The anatomy of a DQG certificate for the cyclopropenyl radical (C₃H₃) with C2–H2 at 2.2 Å, (7e, 7o)

The model geometry is Cs, with these bond lengths in Å: C1–C2, C2–C3 1.46; C1–C3 1.32; C1–H1, C3–H3 1.08; C2–H2 1.09. Angles: H2–C2–C1 129°, H1–C1–C2 148°. Dihedrals: C3–C2–C1–H1 178°, H2–C2–C1–C3 about 114°. From there C2–H2 is set to 2.2 Å, the pieces moving rigidly. H is the Coulomb Hamiltonian of 7 electrons in the 7 natural orbitals of a ²A′ CASSCF/cc-pVDZ solution, with 7 inner orbitals (4 a′, 3 a″) kept full. This finite model is defined by its integrals in double precision, and its lower bounds say nothing about the continuum.

Orbitals (Cs labels; main atomic weights):
1 (a′): σ(C1–C3); C1/C3 2p 81%, C1/C3 2s 14%
2 (a′): mixed; C1/C3 2p 79%, C2 2p 18%
3 (a′): on C2; C2 2s 51%, C2 2p 37%
4 (a′): H2 1s
5 (a′): mixed; C2 2p 77%, C1/C3 2p 15%
6 (a″): mixed; C1/C3 2p 99%
7 (a″): σ*(C1–C3); C1/C3 2p 58%, C1/C3 2s 32%

The determinant Φ with occupations |2221000⟩ and unpaired spins up lies at −115.1184 hartree. E is H's lowest doublet eigenvalue, in millihartree (mEh) from there, and −E will be called the correlation energy. Which spin and symmetry blocks of the D, Q and G conditions carry the lower bound, and which squares hold its slack?

Energy bounds are rounded outwards (lower ones down, upper ones up). The gaps and percentages that follow come from the printed numbers, except the channels' shares in Φ and Ψ, which are rounded to add up to 100%.

⟨H⟩ is linear in the one- and two-electron density matrices (the moments), so its minimum under conditions that every state obeys is a lower bound, here certified in interval arithmetic. The minimizing moments are called the optimum. With annihilators a, occupations n = a†a and their total N, ⟨B†B⟩ ≥ 0 for any linear combination B of monomials aa (D), a†a† (Q) or a†a (G). For aaa (T1) or a†aa (T2), the three-electron terms cancel in ⟨B†B + BB†⟩ ≥ 0. T2′ is ⟨B†B + CC†⟩ ≥ 0, where C is of type a†aa and B adds single annihilators to it. The moments are averaged over the doublet (Φ's and Ψ's below, too), and obey the sum rules ⟨S²⟩ = 3/4 and ⟨X(N − 7)⟩ = 0 for X = 1 or a†a. So the 7 electrons form 15/2 singlet and 27/2 triplet pairs, as do the 7 holes. The singlet operators are P(p,q) = (a_p↑a_q↓ + a_q↑a_p↓)/√2, P(p,p) = a_p↑a_p↓ and C(p,q) = (a†_p↑a_q↑ + a†_p↓a_q↓)/√2, and the triplets are represented by R(p,q) = a_p↑a_q↑ and M(p,q) = a†_p↑a_q↓. Each condition thus splits into a singlet and a triplet channel, which are matrices with a row for each operator.

Full CI (404 ²A′ functions) gives a state Ψ with the leading weights |2221000⟩ 0.934, |2201200⟩ 0.017, |2021020⟩ 0.014, |2211100⟩ 0.012, |1121011⟩ 0.0090, |0221002⟩ 0.0046 and occupations 1.979, 1.955, 1.946, 1.000, 0.057, 0.042, 0.022. Ψ proves E ≤ −67.838 and is numerically exact, so a lower bound's gap to that is its own slack. DQG gives E ≥ −79.50 in 0.09 s, a gap of 11.662 mEh, or 17% of the correlation energy.

The multipliers found write H − L = Σ w B†B, with L the bound and w ≥ 0 in mEh, up to the sum rules and the spin average. So in Φ the squares add up to −L = 79.5 mEh. These are the largest, with the leading terms of each normalized B (all such details are uncertified).
block | terms of B that annihilate Φ | its other terms | w | ⟨B†B⟩ in Φ | product
G singlet A″ | 0.90 C(1,7) + 0.35 C(2,6) − 0.15 C(3,7) + … | 0.14 C(6,2) + 0.11 C(7,1) + 0.02 C(6,3) − 0.02 C(7,3) + … | 1045 | 0.032 | 33.4
Q singlet A′ | 0.80 P†(2,2) + 0.38 P†(3,3) + 0.33 P†(1,1) + … | 0.14 P†(5,5) + 0.11 P†(6,6) − 0.05 P†(4,5) + 0.05 P†(7,7) | 275 | 0.035 | 9.63
G triplet A′ | 0.84 M(3,5) + 0.38 M(5,5) + 0.19 M(1,5) + … | −0.12 M(5,3) + 0.11 M(4,4) + 0.06 M(4,2) + 0.03 M(5,2) − 0.03 M(5,1) + … | 348 | 0.023 | 8.00
D singlet A′ | 0.89 P(5,5) + 0.30 P(3,5) − 0.17 P(4,5) + … | 0.13 P(3,3) + 0.10 P(2,2) + 0.09 P(3,4) + 0.03 P(1,3) + 0.02 P(1,4) + … | 186 | 0.032 | 5.95
That is 72% of the sum.

In Ψ they add up to the gap, and the bound would be exact if every B annihilated Ψ. These are the largest there.
block | terms of B that annihilate Φ | its other terms | w | ⟨B†B⟩ in Ψ | product
G singlet A′ | −0.43 C(7,7) + 0.32 C(5,5) − 0.32 C(2,5) + … | 0.43 C(4,4) − 0.41 C(1,1) + 0.34 C(3,3) − 0.15 C(2,2) + … | 912 | 0.0018 | 1.64
G triplet A′ | 0.84 M(3,5) + 0.38 M(5,5) + 0.19 M(1,5) + … | −0.12 M(5,3) + 0.11 M(4,4) + 0.06 M(4,2) + 0.03 M(5,2) − 0.03 M(5,1) + … | 348 | 0.0033 | 1.15
Q singlet A′ | 0.80 P†(2,2) + 0.38 P†(3,3) + 0.33 P†(1,1) + … | 0.14 P†(5,5) + 0.11 P†(6,6) − 0.05 P†(4,5) + 0.05 P†(7,7) | 275 | 0.0035 | 0.963
G triplet A′ | 0.73 M(2,2) + 0.49 M(1,1) + 0.35 M(7,7) + … | −0.02 M(4,4) + 0.01 M(4,1) − 0.01 M(5,2) | 412 | 0.0019 | 0.783
That is 39% of the sum.

Each channel's share of those two sums, over all its squares before rounding, and the bound without it:
channel | rows | in Φ | in Ψ | E ≥ without it | factor on the gap
D singlet | 28 | 11% | 10% | −81.86 | ×1.20
D triplet | 21 | < 1% | 2% | −80.52 | ×1.09
Q singlet | 28 | 18% | 12% | −87.9 | ×1.72
Q triplet | 21 | < 1% | 3% | −79.58 | ×1.01
G singlet | 49 | 52% | 43% | −355 | ×24.6
G triplet | 49 | 19% | 30% | −89.3 | ×1.84

Without the G singlet, the optimum violates G, for example on orbitals 1 [σ(C1–C3)] and 4 [H2 1s]. Take B₁ = n₁↑, B₂ = n₄↑ and B₃ = n₄↓.
rounded mean of | Ψ | optimum
B₁†B₁ = n₁↑ | 0.989 | 0.724
B₂†B₂ = n₄↑ | 0.500 | 0.501
B₃†B₃ = n₄↓ | 0.500 | 0.501
B₁†B₂ = n₁↑n₄↑ | 0.495 | 0.492
B₁†B₃ = n₁↑n₄↓ | 0.495 | 0.496
B₂†B₃ = n₄↑n₄↓ | 0.002 | 0.021
For B = B₁ − B₂ − B₃, the last column gives ⟨B†B⟩ = 0.724 + 0.501 + 0.501 − 2×0.492 − 2×0.496 + 2×0.021 = −0.208, against 0.013 in Ψ.

Without the G triplet, the optimum violates G, for example on orbital 5 [mixed]. For B = a†₅↑a₅↓, B†B = (1−n₅↑)n₅↓ = n₅↓ − n₅↑n₅↓ has the mean 0.007 in Ψ, but −0.014 in that optimum.

Without the Q singlet, the optimum violates Q, for example on orbitals 3 [on C2] and 4 [H2 1s]. Take B₁ = a†₃↑a†₃↓ and B₂ = a†₄↑a†₄↓.
rounded mean of | Ψ | optimum
B₁†B₁ = (1−n₃↑)(1−n₃↓) = 1 − n₃↑ − n₃↓ + n₃↑n₃↓ | 0.018 | 0.010
B₂†B₂ = (1−n₄↑)(1−n₄↓) = 1 − n₄↑ − n₄↓ + n₄↑n₄↓ | 0.002 | −0.003
B₁†B₂ = a₃↓a₃↑a†₄↑a†₄↓ = a†₄↑a†₄↓a₃↓a₃↑ | 0.000 | −0.062
The last column's −0.003 for B₂ is already impossible, and the cross term makes it worse. For B = B₁ + B₂, ⟨B†B⟩ = 0.010 − 0.003 − 2×0.062 = −0.117, against 0.020 in Ψ.

Without the D singlet, the optimum violates D, for example on orbitals 4 [H2 1s] and 5 [mixed]. Take B₁ = a₅↓a₅↑ and B₂ = a₄↓a₄↑.
rounded mean of | Ψ | optimum
B₁†B₁ = n₅↑n₅↓ | 0.021 | 0.032
B₂†B₂ = n₄↑n₄↓ | 0.002 | 0.006
B₁†B₂ = a†₅↑a†₅↓a₄↓a₄↑ | 0.000 | −0.027
In the last column the cross term's size exceeds the Cauchy–Schwarz limit √(0.032×0.006) = 0.014. For B = B₁ + B₂, ⟨B†B⟩ = 0.032 + 0.006 − 2×0.027 = −0.016, against 0.023 in Ψ.

Without the D triplet, the optimum violates D, for example on orbitals 1 [σ(C1–C3)] and 7 [σ*(C1–C3)]. For B = a₇↑a₁↑, B†B = n₁↑n₇↑ has the mean 0.0010 in Ψ, but −0.0009 in that optimum.

Dropping a single symmetry block of G gives these lower bounds, and factors on the gap.
symmetry | rows | singlet | triplet
A′ | 29 | −344 (×23.7) | −86.48 (×1.60)
A″ | 20 | −180.4 (×9.65) | −80.70 (×1.10)

Adding three-index channels to DQG, one at a time:
added | rows | E ≥ | gap closed | seconds
T1 doublet | 112 | −70.42 | 78% | 0.2
T1 quartet | 35 | −77.38 | 18% | 0.1
T2′ doublet | 350 | −68.163 | 97% | 1
T2′ quartet | 147 | −72.20 | 63% | 0.3
all four | 644 | −68.154 | 97% | 1.7